Three-index conditions on a few orbitals: HBeNH, (7e, 8o)

The model geometry is linear, with these bond lengths in Å: Be–N 1.49; Be–H1 1.33; N–H2 1.01. H is the Coulomb Hamiltonian of 7 electrons in the 8 natural orbitals of a ²B₁ CASSCF/cc-pVDZ solution, with 3 inner orbitals (3 a₁) kept full. This finite model is defined by its integrals in double precision, and its lower bounds say nothing about the continuum.

Orbitals (C2v labels; main atomic weights; outer means beyond the valence shells):
1 (a₁): σ(Be–N, Be–H1); N 2p 28%, Be 2s 28%, N 2s 26%
2 (a₁): σ(Be–H1); H1 1s 53%, N 2s 16%, N 2p 15%
3 (b₂), 4 (b₁): N 2pπ
5 (b₂): partly outer N pπ
6 (a₁): σ*(Be–N, Be–H1); Be 2s 61%, H1 1s 23%
7 (a₁): Be 2pσ
8 (b₁): partly outer N pπ

The determinant Φ with occupations |22210000⟩ and unpaired spins up lies at −70.2160 hartree. E is H's lowest doublet eigenvalue, in millihartree (mEh) from there, and −E will be called the correlation energy. On which orbitals must T1 and T2′ be imposed to mend the DQG lower bound?

Energy bounds are rounded outwards (lower ones down, upper ones up). The gaps and percentages that follow come from the printed numbers.

⟨H⟩ is linear in the one- and two-electron density matrices (the moments), so its minimum under conditions that every state obeys is a lower bound, here certified in interval arithmetic. The minimizing moments are called the optimum. With annihilators a, occupations n = a†a and their total N, ⟨B†B⟩ ≥ 0 for any linear combination B of monomials aa (D), a†a† (Q) or a†a (G). For aaa (T1) or a†aa (T2), the three-electron terms cancel in ⟨B†B + BB†⟩ ≥ 0. T2′ is ⟨B†B + CC†⟩ ≥ 0, where C is of type a†aa and B adds single annihilators to it. With S_z = S = 1/2, the sum rules are ⟨X(N↑ − 4)⟩ = ⟨X(N↓ − 3)⟩ = ⟨XS₊⟩ = 0 for X = 1 or a†a.

Full CI (588 ²B₁ functions) gives a state Ψ with the leading weights |22210000⟩ 0.963, |22012000⟩ 0.0068, |22101001⟩ 0.0052, |11210110⟩ 0.0041, |20210200⟩ 0.0037, |12111100⟩ 0.0027 and occupations 1.983, 1.979, 1.972, 0.992, 0.028, 0.024, 0.013, 0.009. Another doublet lies only about 3.1 mEh higher, so an optimum may resemble a mixture of states more than Ψ. Ψ proves E ≤ −70.4068 and is numerically exact, so a lower bound's gap to that is its own slack. DQG gives E ≥ −78.62 in 1 s, a gap of 8.2132 mEh, or 12% of the correlation energy.

Restricted to k orbitals, T1 and T2′ are matrices with one row for each operator, or C(2k,3) + 2k C(2k,2) + 2k rows. The DQG optimum, with (uncertified) occupations 1.978, 1.973, 1.597, 1.366, 0.026, 0.028, 0.014, 0.020, violates them by over 10⁻⁵ on 4 of the 28 pairs, 33 of the 56 triples and 66 of the 70 quadruples of orbitals. An eigenvalue is the least value of a condition's mean square over B with coefficients of norm 1. Each line below adds the conditions on one of the most violated sets to DQG, or on all sets of a size at once, as separate matrices.
orbitals | rows | lowest eigenvalue | E ≥ | DQG gap closed
{4,8} | 32 | −0.0033 | −78.61 | 0.1%
{3,5} | 32 | −0.0019 | −78.61 | 0.1%
{3,4,5} | 116 | −0.0055 | −78.33 | 3.5%
{3,4,8} | 116 | −0.0041 | −78.43 | 2.3%
{2,4,8} | 116 | −0.0038 | −78.59 | 0.4%
{3,4,5,8} | 288 | −0.0084 | −76.81 | 22%
{3,4,5,6} | 288 | −0.0057 | −78.29 | 4.0%
{3,4,5,7} | 288 | −0.0056 | −78.31 | 3.8%
{2,3,4,5} | 288 | −0.0055 | −78.30 | 3.9%
all pairs | 896 | – | −78.59 | 0.4%
all triples | 6496 | – | −78.03 | 7.2%

Now grow the best of those quadruples, 3, 4 [N 2pπ] and 5, 8 [partly outer N pπ], by adding each time the orbital that exposes the lowest eigenvalue. The DQG optimum violates T1 on the set. Take B₁ = a₅↓a₅↑a₄↓ and B₂ = a₄↓a₃↓a₃↑ (braces are anticommutators).
rounded mean of | Ψ | DQG
{B₁†, B₁} = n₄↓n₅↑n₅↓ + (1−n₄↓)(1−n₅↑)(1−n₅↓) = 1 − n₄↓ − n₅↑ − n₅↓ + n₄↓n₅↑ + n₄↓n₅↓ + n₅↑n₅↓ | 0.979 | 0.618
{B₂†, B₂} = n₃↑n₃↓n₄↓ + (1−n₃↑)(1−n₃↓)(1−n₄↓) | 0.008 | 0.001
{B₁†, B₂} = [n₄↓ + (1−n₄↓)]a†₅↑a†₅↓a₃↓a₃↑ = a†₅↑a†₅↓a₃↓a₃↑ | −0.083 | −0.061
In the last column the cross term's size exceeds the Cauchy–Schwarz limit √(0.618×0.001) = 0.025. For B = B₁ + 7B₂, ⟨B†B + BB†⟩ = 0.618 + 49×0.001 − 14×0.061 = −0.187, against 0.209 in Ψ.
The DQG optimum violates T2′ on the set. Take B₁ = a†₃↑a₅↓a₄↓ and B₂ = a†₅↑a₄↓a₃↓.
rounded mean of | Ψ | DQG
{B₁†, B₁} = (1−n₃↑)n₄↓n₅↓ + n₃↑(1−n₄↓)(1−n₅↓) = n₃↑ − n₃↑n₄↓ − n₃↑n₅↓ + n₄↓n₅↓ | 0.979 | 0.617
{B₂†, B₂} = n₃↓n₄↓(1−n₅↑) + (1−n₃↓)(1−n₄↓)n₅↑ | 0.008 | 0.001
{B₁†, B₂} = [n₄↓ + (1−n₄↓)]a†₅↑a†₅↓a₃↓a₃↑ = a†₅↑a†₅↓a₃↓a₃↑ | −0.083 | −0.061
In the last column the cross term's size exceeds the Cauchy–Schwarz limit √(0.617×0.001) = 0.025. For B = B₁ + 7B₂, ⟨B†B + BB†⟩ = 0.617 + 49×0.001 − 14×0.061 = −0.188, against 0.209 in Ψ. With 288 rows on {3,4,5,8} (0.9 s), E ≥ −76.81: 22% of the DQG gap is closed.

Adding orbital 1, 2, 6 or 7 would expose an eigenvalue of −0.0015, −0.00073, −0.0014 or −0.00050, so 1 [σ(Be–N, Be–H1)] is next. The previous optimum violates T1 on the enlarged set. Take B₁ = a₅↓a₃↑a₁↑ and B₂ = a₅↑a₃↑a₁↓.
rounded mean of | Ψ | optimum
{B₁†, B₁} = n₁↑n₃↑n₅↓ + (1−n₁↑)(1−n₃↑)(1−n₅↓) = 1 − n₁↑ − n₃↑ − n₅↓ + n₁↑n₃↑ + n₁↑n₅↓ + n₃↑n₅↓ | 0.0052 | 0.0006
{B₂†, B₂} = n₁↓n₃↑n₅↑ + (1−n₁↓)(1−n₃↑)(1−n₅↑) | 0.0015 | −0.0001
{B₁†, B₂} = [n₃↑ + (1−n₃↑)]a†₁↑a†₅↓a₅↑a₁↓ = a†₁↑a†₅↓a₅↑a₁↓ | 0.0007 | 0.0011
The last column's −0.0001 for B₂ is already impossible, and the cross term makes it worse. For B = B₁ − B₂, ⟨B†B + BB†⟩ = 0.0006 − 0.0001 − 2×0.0011 = −0.0017, against 0.0053 in Ψ.
The previous optimum violates T2′ on the enlarged set. Take B₁ = a†₈↓a₄↑a₁↑, B₂ = a†₁↓a₅↑a₃↑ and B₃ = a†₁↓a₈↑a₄↑, with {B₁†, B₂} = 0.
rounded mean of | Ψ | optimum
{B₁†, B₁} = n₁↑n₄↑(1−n₈↓) + (1−n₁↑)(1−n₄↑)n₈↓ = n₈↓ + n₁↑n₄↑ − n₁↑n₈↓ − n₄↑n₈↓ | 0.98292 | 0.97915
{B₂†, B₂} = (1−n₁↓)n₃↑n₅↑ + n₁↓(1−n₃↑)(1−n₅↑) | 0.00066 | 0.00191
{B₃†, B₃} = (1−n₁↓)n₄↑n₈↑ + n₁↓(1−n₄↑)(1−n₈↑) | 0.00122 | 0.00045
{B₁†, B₃} = [n₄↑ + (1−n₄↑)]a†₁↑a†₁↓a₈↓a₈↑ = a†₁↑a†₁↓a₈↓a₈↑ | −0.01095 | −0.02053
{B₂†, B₃} = [(1−n₁↓) + n₁↓]a†₃↑a†₅↑a₈↑a₄↑ = a†₃↑a†₅↑a₈↑a₄↑ | −0.00030 | −0.00043
For B = B₁ + 8B₂ + 38B₃, the last column gives ⟨B†B + BB†⟩ = 0.97915 + 64×0.00191 + 1444×0.00045 − 76×0.02053 − 608×0.00043 = −0.07053, against 1.77224 in Ψ. With 580 rows on {1,3,4,5,8} (1.3 s), E ≥ −76.68: 24% of the DQG gap is closed.

Adding orbital 2, 6 or 7 would expose an eigenvalue of −0.0042, −0.0026 or −0.0012, so 2 [σ(Be–H1)] is next. The previous optimum violates T1 on the enlarged set. Take B₁ = a₄↓a₃↓a₂↓ and B₂ = a₄↓a₃↓a₁↓.
rounded mean of | Ψ | optimum
{B₁†, B₁} = n₂↓n₃↓n₄↓ + (1−n₂↓)(1−n₃↓)(1−n₄↓) = 1 − n₂↓ − n₃↓ − n₄↓ + n₂↓n₃↓ + n₂↓n₄↓ + n₃↓n₄↓ | 0.0009 | 0.0006
{B₂†, B₂} = n₁↓n₃↓n₄↓ + (1−n₁↓)(1−n₃↓)(1−n₄↓) | 0.0009 | 0.0004
{B₁†, B₂} = [n₃↓n₄↓ − (1−n₃↓)(1−n₄↓)]a†₂↓a₁↓ = −(1 − n₃↓ − n₄↓)a†₂↓a₁↓ | 0.0000 | 0.0009
In the last column the cross term's size exceeds the Cauchy–Schwarz limit √(0.0006×0.0004) = 0.0005. For B = B₁ − B₂, ⟨B†B + BB†⟩ = 0.0006 + 0.0004 − 2×0.0009 = −0.0008, against 0.0018 in Ψ.
The previous optimum violates T2′ on the enlarged set. Take B₁ = a†₁↓a₂↑a₁↑ and B₂ = a†₂↓a₂↑a₁↑.
rounded mean of | Ψ | optimum
{B₁†, B₁} = n₁↑(1−n₁↓)n₂↑ + (1−n₁↑)n₁↓(1−n₂↑) = n₁↓ − n₁↑n₁↓ + n₁↑n₂↑ − n₁↓n₂↑ | 0.0041 | 0.0014
{B₂†, B₂} = n₁↑n₂↑(1−n₂↓) + (1−n₁↑)(1−n₂↑)n₂↓ | 0.0022 | 0.0003
{B₁†, B₂} = −[n₁↑n₂↑ − (1−n₁↑)(1−n₂↑)]a†₂↓a₁↓ = (1 − n₁↑ − n₂↑)a†₂↓a₁↓ | −0.0029 | −0.0025
In the last column the cross term's size exceeds the Cauchy–Schwarz limit √(0.0014×0.0003) = 0.0006. For B = B₁ + B₂, ⟨B†B + BB†⟩ = 0.0014 + 0.0003 − 2×0.0025 = −0.0033, against 0.0005 in Ψ. With 1,024 rows on {1,2,3,4,5,8} (1.9 s), E ≥ −76.14: 30% of the DQG gap is closed.

Adding orbital 6 or 7 would expose an eigenvalue of −0.0051 or −0.0016, so 6 [σ*(Be–N, Be–H1)] is next. With 1,652 rows on {1,2,3,4,5,6,8} (4.2 s), E ≥ −74.73: 47% of the DQG gap is closed.

Orbital 7 [Be 2pσ] comes last. With 2,496 rows on {1,2,3,4,5,6,7,8} (11 s), E ≥ −70.5637: 98% of the DQG gap is closed, and 0.1569 mEh (0.22% of the correlation energy) is left.

Leaving one orbital out loses part of the full gain, from DQG to T1 and T2′ on all orbitals:
orbital | occupation in Ψ | E ≥ | share of the full gain lost
1 [σ(Be–N, Be–H1)] | 1.983 | −75.25 | 58%
2 [σ(Be–H1)] | 1.979 | −74.70 | 51%
3 [N 2pπ] | 1.972 | −74.95 | 54%
4 [N 2pπ] | 0.992 | −75.04 | 56%
5 [partly outer N pπ] | 0.028 | −75.26 | 58%
6 [σ*(Be–N, Be–H1)] | 0.024 | −75.56 | 62%
7 [Be 2pσ] | 0.013 | −74.73 | 52%
8 [partly outer N pπ] | 0.009 | −75.12 | 57%